A ground-state bootstrap for a spin-½ chain with XYY, YYX, XZ, ZX and X terms

Each site n ∈ ℤ has a spin ½, with Pauli matrices Xₙ, Yₙ, Zₙ, and

H = Σₙ [XₙYₙ₊₁Yₙ₊₂ + YₙYₙ₊₁Xₙ₊₂ + 0.25 (XₙZₙ₊₁ + ZₙXₙ₊₁) + 0.5 Xₙ].

Without a trial state, bound ⟨YₙYₙ₊₁⟩ and the energy per site, e, in every translation-invariant ground state.

Bounds are rounded outwards (lower ones down, upper ones up). Widths and percentages come from the printed bounds.

A ground state is stationary and no local operator A can lower its energy, so ⟨[H, A]⟩ = 0 and ⟨A†[H, A]⟩ ≥ 0. Here

[H, Xₙ] = 2i(0.25Xₙ₋₁Yₙ + 0.25YₙXₙ₊₁ − Xₙ₋₂Yₙ₋₁Zₙ − Xₙ₋₁ZₙYₙ₊₁ − Yₙ₋₁ZₙXₙ₊₁ − ZₙYₙ₊₁Xₙ₊₂),
[H, Yₙ] = 2i(0.5Zₙ − 0.25Xₙ₋₁Xₙ + 0.25Zₙ₋₁Zₙ − 0.25XₙXₙ₊₁ + 0.25ZₙZₙ₊₁ + Yₙ₋₂Yₙ₋₁Zₙ + ZₙYₙ₊₁Yₙ₊₂),
[H, Zₙ] = 2i(−0.5Yₙ − 0.25Zₙ₋₁Yₙ − 0.25YₙZₙ₊₁ + Xₙ₋₂Yₙ₋₁Xₙ − Yₙ₋₂Yₙ₋₁Yₙ + Xₙ₋₁XₙYₙ₊₁ + Yₙ₋₁XₙXₙ₊₁ + XₙYₙ₊₁Xₙ₊₂ − YₙYₙ₊₁Yₙ₊₂).

A semidefinite program over locally translation-invariant density matrices on four spins gives only ⟨YₙYₙ₊₁⟩ ≥ −1. Each line adds one equation, or the real part of one inequality, rescaled and with its strings translated to the origin. It was picked for its gain and brevity, from up to 12 violated ones tried at that step. Its value at the previous optimum and the program's new bound follow.
- A = Y₁Z₂: ⟨Z₁ + 4X₁X₂ − 2Y₁Y₂ + 2Z₁Z₂ + 4X₁X₃ − 4Y₁Y₃ − X₁X₂Z₃ − Y₁Y₂Z₃ + Z₁Z₂Z₃ + 4Y₁X₂Y₃X₄ − 4Y₁Y₂Y₃Y₄ + 4Y₁Y₂Z₃Z₄⟩ = 0 (was −6.00), and now ⟨YₙYₙ₊₁⟩ ≥ −0.788.
- A = 2Y₁ + iZ₁: ⟨10X₁ − 8Z₁ + 9X₁Z₂ − 32Y₁Y₂ + 9Z₁X₂ + 28X₁Y₂Y₃ + 28Y₁Y₂X₃⟩ ≤ 8 (was 24.22), and now ⟨YₙYₙ₊₁⟩ ≥ −0.767.
- A = X₁Y₂: ⟨X₁ + 2X₁Z₂ + 4Z₁X₃ + X₁X₂X₃ − X₁Y₂Y₃ − X₁Z₂Z₃ + 4X₁Y₂Z₃Y₄ − 4X₁Z₂Y₃Y₄⟩ = 0 (was 0.96), and now ⟨YₙYₙ₊₁⟩ ≥ −0.759.
- A = Y₁: ⟨Z₁ − X₁X₂ + Z₁Z₂ + 2Y₁Y₂Z₃ + 2Z₁Y₂Y₃⟩ = 0 (was −0.47), and now ⟨YₙYₙ₊₁⟩ ≥ −0.753.

Starting afresh from ⟨YₙYₙ₊₁⟩ ≤ 1:
- A = Y₁Z₂: ⟨Z₁ + 4X₁X₂ − 2Y₁Y₂ + 2Z₁Z₂ + 4X₁X₃ − 4Y₁Y₃ − X₁X₂Z₃ − Y₁Y₂Z₃ + Z₁Z₂Z₃ + 4Y₁X₂Y₃X₄ − 4Y₁Y₂Y₃Y₄ + 4Y₁Y₂Z₃Z₄⟩ = 0 (was −10.00), and now ⟨YₙYₙ₊₁⟩ ≤ 0.664.
- A = 2Y₁ − iZ₁: ⟨10X₁ + 8Z₁ + 9X₁Z₂ + 32Y₁Y₂ + 9Z₁X₂ + 28X₁Y₂Y₃ + 28Y₁Y₂X₃⟩ ≤ −8 (was 20.35), and now ⟨YₙYₙ₊₁⟩ ≤ 0.654.
- A = Y₁: ⟨Z₁ − X₁X₂ + Z₁Z₂ + 2Y₁Y₂Z₃ + 2Z₁Y₂Y₃⟩ = 0 (was −0.79), and now ⟨YₙYₙ₊₁⟩ ≤ 0.642.
- A = X₁X₂ + Y₁Y₂ + Z₁Z₂: ⟨X₁Z₂ + Z₁X₂ − X₁Z₃ − Z₁X₃ + 6X₁Y₂Y₃ − 4Y₁X₂Y₃ + 6Y₁Y₂X₃ − 2X₁Y₂Y₄ − 2Y₁Y₂X₄ − 2X₁Y₃Y₄ − 2Y₁Y₃X₄⟩ ≤ 0 (was 0.64), and now ⟨YₙYₙ₊₁⟩ ≤ 0.635.

Starting afresh from e ≤ 1.593:
- A = Z₁: ⟨2X₁ + X₁Z₂ + Z₁X₂ + 12X₁Y₂Y₃ + 12Y₁Y₂X₃⟩ ≤ 0 (was 16.14), and now e ≤ 0.418.
- A = X₂ + 2iY₁Z₂: ⟨48X₁ + 13X₁Z₂ + 9Z₁X₂ + 40X₁Y₂Y₃ + 72Y₁Y₂X₃ + 16Y₁Y₃X₄⟩ ≤ 0 (was 37.93), and now e ≤ 0.223.
- A = 2X₁Y₂ − iX₁Z₂: ⟨5X₁ + 2Z₁ + 7X₁Z₂ + 8Y₁Y₂ + 2Z₁X₂ + 30X₁Y₂Y₃ + 2X₁Z₂X₃ + 10Y₁Y₂X₃ + 8X₁Y₂Y₃X₄⟩ ≤ −4 (was 9.63), and now e ≤ 0.141.

The state may be averaged over complex conjugation and over the Pauli strings that commute with H, which settles many equations. With the remaining ones that fit the window (for single strings A within it), and the inequalities of all A on k adjacent spins, the bounds are as follows. Widths are those of e, relative to the estimate |e| ≈ 1.46507 from the trial state below.

spins | k | equations | ⟨YₙYₙ₊₁⟩ | e | width / |e| | time
3 | 1 | 1 | −0.867 to 0.807 | −2.109 to 0.001 | 144% | 0.06 s
4 | 2 | 5 | −0.686 to 0.579 | −1.593 to −0.120 | 101% | 0.1 s
5 | 3 | 22 | −0.570 to 0.457 | −1.4815 to −0.556 | 63% | 2 s
6 | 3 | 94 | −0.469 to 0.433 | −1.481 to −0.577 | 62% | 21 s

A matrix-product state of bond dimension 32 has ⟨YₙYₙ₊₁⟩ = 0.3938 and proves e ≤ −1.46507. On five spins:

conditions | ⟨YₙYₙ₊₁⟩
equations only | −0.683 to 0.603
equations, k = 1 | −0.656 to 0.598
equations, k = 2 | −0.635 to 0.543
equations, k = 3 | −0.570 to 0.457
e ≤ −1.46507 only | 0.270 to 0.459
equations, k = 3, e ≤ −1.46507 | 0.320 to 0.414

The interval from commutators, of width 1.027, is 5.4 times wider than the one from the trial energy, of width 0.189. On five spins positivity alone gives e ≥ −1.4828, and commutators raise that to −1.4815, closing about 7% of its gap to −1.46507. Without a trial state, the best bounds are −0.469 ≤ ⟨YₙYₙ₊₁⟩ ≤ 0.433 and −1.481 ≤ e ≤ −0.577. They come from the first table's row for six spins. The programs' certificates are not printed.